A two-dimensional exciton moving across a magnetic field

An electron and a hole with mass ratio m_h/m_e = 3 have pseudomomentum K = 4 across a field B = 2, which puts their guiding centres K/B = 2 apart. In units with reduced mass and Coulomb coupling 1, their relative motion has H = ½(p + A)² + 0.375(x − 2)² + 0.375y² − 1/r, with A = (−½y, ½x). Enclose E, the lowest level, in the 2D continuum.

Bounds, including intermediate ones, are rounded outwards (lower ones down, upper ones up). Gaps and percentages come from the printed numbers.

Expanded, H = H₀ − 1/r with H₀ = ½p² + ½r² − 1.5x + ½L_z + 1.5. Its normal modes have Ω⁴ − 2.5Ω² + 0.5625 = 0, or Ω = 0.5 and 1.5. So its spectrum starts at E₀ = 1.

By the diamagnetic inequality, 0.475(p + A)² − 1/r ≥ −2/0.95. The rest of H is at least 0.195, so E ≥ −1.911. Giving 0.265p² to the attraction puts its level n = 1/2 at −2/0.53. Then H₀ − 0.265p² has Ω⁴ − 1.44Ω² + 0.0484 = 0, or Ω = 0.1856 and 1.186; and a classical minimum of −159/176, so it's at least −0.218. Together, E ≥ −3.992. From above, the trial function e^(−λr) with n, m = 1/2, 0 has ⟨H⟩ = 0.5λ² − 2λ + 1.5 + 0.75/λ², and λ = 2.2 gives E ≤ −0.325.

To prove E ≥ ε, show that H − ε has no negative eigenvalue. For a share t of the kinetic energy, write H − ε = [t(p² + λ²)/2 − 1/r] + W. The bracket is diagonal in the Sturmians, which are Coulomb functions with the common exponent λ and ⟨1/r⟩ = 1. Its entries are tλn − 1, with n = radial nodes + |m| + ½, so only the first few are negative. If W ≥ 0, then W ≥ WP(PWP)⁻¹PW for any projector P (Aronszajn), and with P on a few Sturmians that leaves a finite matrix. For one function φ, with w = ⟨s, Wφ⟩ on each Sturmian s, the determinant changes sign, so that one negative eigenvalue is lifted, if ⟨φ, Wφ⟩ + Σw²/(tλn − 1) < 0. Sturmians left out of a table have w = 0.

Take t = 0.37, λ = 2.5 and ε = −0.77. Then H₀ − 0.185p² has Ω⁴ − 1.76Ω² + 0.1444 = 0, or Ω = 0.293725 and 1.29373; and a classical minimum of −111/304, so it's at least 0.42859. That is at least ε + tλ²/2 = 0.38625, so W ≥ 0. For the single Sturmian φ with n, m = 1/2, 0, which L_z annihilates,
  Wφ = [0.7875/r − 0.855 + ½r² − 1.5x]φ.
The table has each operator's element between s and φ at λ = 1. By scaling, w is their sum with the weights −0.855/2.5 = −0.342, 0.5/2.5³ = 0.032 and −1.5/2.5² = −0.24, plus 0.7875 for s = φ.
s (n, m) | overlap | r² | x | w | tλn − 1 | w²/(tλn − 1)
1/2, 0 | 1/2 | 3/4 | 0 | 0.6405 | −0.5375 | −0.7632
3/2, 0 | −1/2 | −9/4 | 0 | 0.09900 | 0.3875 | 0.02529
3/2, 1 | 0 | 0 | 3√2/8 | −0.1273 | 0.3875 | 0.04182
3/2, −1 | 0 | 0 | 3√2/8 | −0.1273 | 0.3875 | 0.04182
5/2, 0 | 0 | 9/4 | 0 | 0.07200 | 1.3125 | 0.0039
5/2, 1 | 0 | 0 | −√6/8 | 0.07348 | 1.3125 | 0.0041
5/2, −1 | 0 | 0 | −√6/8 | 0.07348 | 1.3125 | 0.0041
7/2, 0 | 0 | −3/4 | 0 | −0.02400 | 2.2375 | 2.6e-4
The last column and ⟨φ, Wφ⟩ = 0.6405 add up to −0.0014 < 0. That lifts the bracket's only negative entry, so E ≥ −0.77.

A mixture φ = Σ c·s does better, at t = 0.33, λ = 2.5 and ε = −0.56. Then H₀ − 0.165p² has Ω⁴ − 1.84Ω² + 0.1764 = 0, or Ω = 0.318535 and 1.31854; and a classical minimum of −33/112, so it's at least 0.52389. That covers ε + tλ²/2 = 0.47125. With ⟨X⟩ for ⟨s, Xφ⟩ at λ = 2.5,
  w = ⟨s, Wφ⟩ = 1.675·n·c − 1.065⟨1⟩ + 0.5⟨r²⟩ − 1.5⟨x⟩ + 0.5⟨L_z⟩.
s (n, m) | c | ⟨1⟩ | ⟨r²⟩ | ⟨x⟩ | ⟨L_z⟩ | w | tλn − 1 | w²/(tλn − 1)
1/2, 0 | 15 | 3.200 | 0.8640 | 0.1697 | 0 | 9.332 | −0.5875 | −148.2
3/2, 0 | −1 | −3.600 | −2.784 | −0.5091 | 0 | 0.6932 | 0.2375 | 2.023
3/2, 1 | 1 | 0.60000 | 0.48000 | 1.5274 | 0.60000 | 0.1224 | 0.2375 | 0.063
3/2, −1 | 1 | 0.60000 | 0.48000 | 1.5274 | −0.60000 | −0.4776 | 0.2375 | 0.96
5/2, 0 | 0 | 0.4000 | 3.168 | 0.5091 | 0 | 0.3944 | 1.0625 | 0.15
5/2, 1 | 0 | −0.3464 | −0.8314 | −1.078 | −0.3464 | 1.397 | 1.0625 | 1.837
5/2, −1 | 0 | −0.3464 | −0.8314 | −1.078 | 0.3464 | 1.743 | 1.0625 | 2.859
5/2, 2 | 0 | 0 | 0 | 0.3464 | 0 | −0.5196 | 1.0625 | 0.25
5/2, −2 | 0 | 0 | 0 | 0.3464 | 0 | −0.5196 | 1.0625 | 0.25
7/2, 0 | 0 | 0 | −1.440 | −0.1697 | 0 | −0.4655 | 1.8875 | 0.11
7/2, 1 | 0 | 0 | 0.58788 | 0.13856 | 0 | 0.08610 | 1.8875 | 0.0039
7/2, −1 | 0 | 0 | 0.58788 | 0.13856 | 0 | 0.08610 | 1.8875 | 0.0039
7/2, 2 | 0 | 0 | 0 | −0.1549 | 0 | 0.2324 | 1.8875 | 0.029
7/2, −2 | 0 | 0 | 0 | −0.1549 | 0 | 0.2324 | 1.8875 | 0.029
9/2, 0 | 0 | 0 | 0.1920 | 0 | 0 | 0.09600 | 2.7125 | 0.0034
9/2, 1 | 0 | 0 | −0.1518 | 0 | 0 | −0.07590 | 2.7125 | 0.0021
9/2, −1 | 0 | 0 | −0.1518 | 0 | 0 | −0.07590 | 2.7125 | 0.0021
Here Σ cw = 138.9 and the last column sums to −139.6. Their total is negative, so E ≥ −0.56.

Now P takes all Sturmians with n ≤ N. The upper bound is Rayleigh–Ritz's in the same shells, with its own λ, and both are checked in interval arithmetic.
N | functions | λ | t | lower | upper | gap/binding | seconds, given λ
1/2 | 1 | 2.5 | 0.37 | −0.77 | −0.32 | 0.31 | 0.01
3/2 | 4 | 2 | 0.41 | −0.505 | −0.449 | 0.038 | 0.01
5/2 | 9 | 2.5 | 0.32 | −0.4742 | −0.4615 | 0.0087 | 0.02
9/2 | 25 | 3 | 0.25 | −0.46684 | −0.46611 | 5.0e-4 | 0.02
13/2 | 49 | 3 | 0.25 | −0.466443 | −0.466394 | 3.3e-5 | 0.03
19/2 | 100 | 4 | 0.16 | −0.4664144 | −0.4664131 | 8.9e-7 | 0.03
The binding energy obeys 1.4664131 ≤ E₀ − E ≤ 1.4664144, and relative gaps use its lower end. The earlier lower bounds fall short of the best upper one by 98.5% (diamagnetic inequality), 240% (shared kinetic energy), 21% (one-function projection) and 6.4% (mixture).

Perturbation theory from −2 adds 1.6875 at first order, and −0.03882 (|m| = 0) and −189/1024 (|m| = 1) at second order. Its total, −0.5359, is below the best lower bound by 4.7% of the binding energy.

Keeping only the lowest angular momenta, at N = 13/2 and the same λ, with t searched afresh:
max abs(m) | its weight in ψ at N = 19/2 (uncertified) | lower | upper
0 | 0.9387 | −0.73 | −0.33
1 | 0.0556 | −0.483 | −0.454
2 | 0.0049 | −0.4678 | −0.4646
3 | 6.7e-4 | −0.46658 | −0.46608
4 | 1.1e-4 | −0.466449 | −0.466341

The best Ritz function's moments (uncertified), with the first trial's in brackets, are ⟨1/r⟩ ≈ 3.84 (4.40), ⟨x²⟩ ≈ 0.280 (0.155), ⟨y²⟩ ≈ 0.170 (0.155), ⟨x⟩ ≈ 0.213 (0) and ⟨L_z⟩ ≈ −0.0321 (0).

Varying m_h/m_e, which leaves E₀ the same:
m_h/m_e | binding at least | at most
1.25 | 1.1161 | 1.1162
2 | 1.2530 | 1.2531
3 | 1.4664 | 1.4665
5 | 1.7928 | 1.7929

The lowest level of H + gx is concave in g, and its slope is the mean ⟨x⟩. So the chords between lower bounds at ±g and E ≤ −0.4664131 enclose that mean.
g | lower at g | lower at −g | mean ≥ | ≤
0.4 | −0.4003538 | −0.5986487 | 0.16 | 0.34
0.04 | −0.4581216 | −0.4752105 | 0.207 | 0.220
0.005 | −0.4653514 | −0.4674860 | 0.2123 | 0.2146
The exciton's velocity is dE/dK = 0.375·(2 − ⟨x⟩), so 0.66952 ≤ dE/dK ≤ 0.67039, against 0.75 without the field.